The order of the levels of a sum of two powers

In the continuum in three dimensions, H = −∇² + V(r) (ħ = 1, mass ½), with V(r) = r^(3/2) − 4/r. A level's label starts with its number of radial nodes plus one. In what order do the lowest levels come, and how short a proof does each step have?

Bounds are rounded outwards (lower ones down, upper ones up), and each staircase's heights away from the curve that it bounds, sometimes with an extra margin. Gaps between levels come from the printed numbers.

At a fixed energy ε, w = √r times the radial function obeys w″ = Qw in the variable ln r, with Q = (ℓ + ½)² + r²(V − ε). By Sturm's theorem its zeros count the sector's levels below ε, and raising Q can only remove zeros. So a staircase above Q can prove that one level is below ε, and a staircase below Q that the next is above. The table lists consecutive levels from a validated integration, with the running number of states, not counting spin. It then gives the uncertified kinetic energy, the gap to the next level, between the middles of their intervals and relative to the lower one's kinetic energy, a separating ε, and the fewest steps found for the two staircases, with at most 60 each and round radii.

level | E between | states | ⟨T⟩ | gap | ε | steps
1s | −3.349 and −3.348 | 1 | 4.84 | 96% | 0 | 5 + 3
1p | 1.283 and 1.284 | 4 | 2.99 | 25% | 1.5 | 25 + 19
2s | 2.042 and 2.043 | 5 | 3.68 | 40% | 2.8 | 17 + 3
1d | 3.530 and 3.531 | 10 | 3.19 | 33% | 4.1 | 9 + 16
2p | 4.570 and 4.571 | 13 | 3.81 | 20% | 5.1 | 19 + 13
1f | 5.3144 and 5.3145 | 20 | 3.61 | 1.5% | – | none found
3s | 5.3694 and 5.3695 | 21 | 4.45 | 23% | 5.9 | 34 + 13
2d | 6.409 and 6.410 | 26 | 4.17 | 12% | 6.7 | 31 + 13
1g | 6.906 and 6.907 | 35 | 4.10 | – | – | –

Two of these pairs of staircases are written out below. On a step of height ±k², let a be k times its length in ln r. Then y = w′/w becomes k(y + k tanh a)/(k + y tanh a) for +k², and k(y − k tan a)/(k + y tan a) for −k². A finite first step starts w at y = k, and the last step adds a zero if it's entered with y < −k. A wall is an infinitely high step, which starts w at zero or ends the count. Each row gives the radius where a step ends, its height (proved in interval arithmetic), a, the new y and the zeros so far. The proof itself uses unrounded a and y.

For 2s < 2.8, Q = 0.25 − 4r − 2.8r² + r^(7/2), and a staircase above Q must give at least two zeros:
r | height | a | y | zeros
0.051 | 0.26 | – | 0.5099 | 0
0.105 | 0.04 | 0.1444 | 0.3944 | 0
0.15 | −0.2 | 0.1595 | 0.2824 | 0
0.205 | −0.41 | 0.2000 | 0.1400 | 0
0.27 | −0.68 | 0.2271 | −0.04862 | 0
0.34 | −1.02 | 0.2328 | −0.2914 | 0
0.43 | −1.41 | 0.2789 | −0.6791 | 0
0.54 | −1.93 | 0.3164 | −1.350 | 0
1.1 | −2.61 | 1.149 | 5.730 | 1
1.4 | −6.14 | 0.5976 | 1.571 | 1
2 | −7.59 | 0.9826 | −1.380 | 1
2.2 | −6.3 | 0.2392 | −2.301 | 1
2.45 | −3.33 | 0.1964 | −3.556 | 1
2.75 | 2.57 | 0.1852 | −5.493 | 1
3.2 | 17.4 | 0.6322 | −12.00 | 1
4.1 | 76.34 | 2.165 | 10.33 | 2
∞ | wall | – | – | 2

For 1d > 2.8, Q = 6.25 − 4r − 2.8r² + r^(7/2), and a staircase below Q must give no zeros:
r | height | a | y | zeros
0.94 | 0.82 | – | 0.9055 | 0
2.8 | −2.25 | 1.637 | −2.905 | 0
∞ | 9.83 | – | k ≈ 3.135 | 0

For 1d < 4.1, Q = 6.25 − 4r − 4.1r² + r^(7/2), and a staircase above Q must give at least one zero:
r | height | a | y | zeros
0.77 | 6.26 | – | 2.502 | 0
1.1 | 1.14 | 0.3808 | 1.561 | 0
1.35 | −1.71 | 0.2678 | 0.9054 | 0
1.6 | −3.76 | 0.3294 | 0.2091 | 0
2.4 | −5.46 | 0.9474 | −2.704 | 0
2.75 | −1.26 | 0.1528 | −4.574 | 0
3.2 | 10.09 | 0.4814 | −8.864 | 0
4.1 | 60.49 | 1.928 | 15.25 | 1
∞ | wall | – | – | 1

For 2p > 4.1, Q = 2.25 − 4r − 4.1r² + r^(7/2), and a staircase below Q must give at most one zero:
r | height | a | y | zeros
0.23 | 1.1 | – | 1.049 | 0
0.36 | 0.3 | 0.2454 | 0.8082 | 0
0.46 | −0.4 | 0.1550 | 0.5913 | 0
0.54 | −1 | 0.1603 | 0.3921 | 0
0.65 | −1.9 | 0.2556 | 0.02973 | 0
0.75 | −2.7 | 0.2351 | −0.3624 | 0
0.82 | −3.3 | 0.1621 | −0.6817 | 0
0.92 | −4.2 | 0.2358 | −1.276 | 0
1.05 | −5.3 | 0.3043 | −2.420 | 0
1.25 | −7 | 0.4613 | −6.851 | 0
2.5 | −10.9 | 2.288 | −0.9086 | 1
2.75 | −8.7 | 0.2811 | −1.932 | 1
3 | −5.3 | 0.2003 | −2.893 | 1
3.3 | 0.1 | 0.03014 | −3.980 | 1
3.7 | 9.6 | 0.3545 | −5.198 | 1
∞ | 28.7 | – | k ≈ 5.357 | 1